Contact wells on a network of wires

A network has the vertices A, B, C, D, E, wires of lengths AB = 2, AC = 1, CD = 1, CE = 1 and AD = 1, and two infinite leads at A. A continuous ψ on it has the energy ∫ψ′² − Σgᵢψ(i)², with g = (1/2, 2, 1, −1, 1/2) at the vertices. Enclose the lowest energy E₀.

Bounds are rounded outwards (lower ones down, upper ones up). Gaps and percentages come from the rounded numbers as printed.

At fixed values v on the wells, the least ∫(ψ′² + κ²ψ²) is κv·Mv. A stretch of length L adds coth κL to M's diagonal at both ends and −1/sinh κL between them, and a half-line adds 1. So E₀ ≥ −κ² exactly when κM − diag g ≥ 0, and as no off-diagonal entry is positive it is enough that κ(Mv)ᵢ ≥ gᵢvᵢ for one positive v. Rational e^κ makes M rational.

κ = ln 8 gives (coth, 1/sinh) = (65/63, 16/63) for L = 1 and (4097/4095, 128/4095) for L = 2. With v = (1, 1, 1, 1, 1),
  (2647/585) ln 8 ≥ 1/2, as (Mv)₁ = 20737/4095 − 128/4095 − 16/63 − 16/63 = 2647/585
  (63/65) ln 8 ≥ 2, as (Mv)₂ = −128/4095 + 4097/4095 = 63/65
  (7/3) ln 8 ≥ 1, as (Mv)₃ = −16/63 + 65/21 − 16/63 − 16/63 = 7/3
  (14/9) ln 8 ≥ −1, as (Mv)₄ = −16/63 − 16/63 + 130/63 = 14/9
  (7/9) ln 8 ≥ 1/2, as (Mv)₅ = −16/63 + 65/63 = 7/9
so E₀ ≥ −ln²8 > −4.33.

κ = ln 7 gives (coth, 1/sinh) = (25/24, 7/24) for L = 1 and (1201/1200, 49/1200) for L = 2. Then v = (0, 1, 0, 0, 0) has Mv = (−49/1200, 1201/1200, 0, 0, 0), and κv·Mv = (1201/1200) ln 7 < 2 = Σgv². So E₀ ≤ −ln²7 < −3.78.

So −4.33 ≤ E₀ ≤ −3.78, a gap of 14% of |E₀|. Numerically (uncertified) E₀ ≈ −3.997. On the same scale the lower bound misses it by 8.3%, and the upper by 5.4%.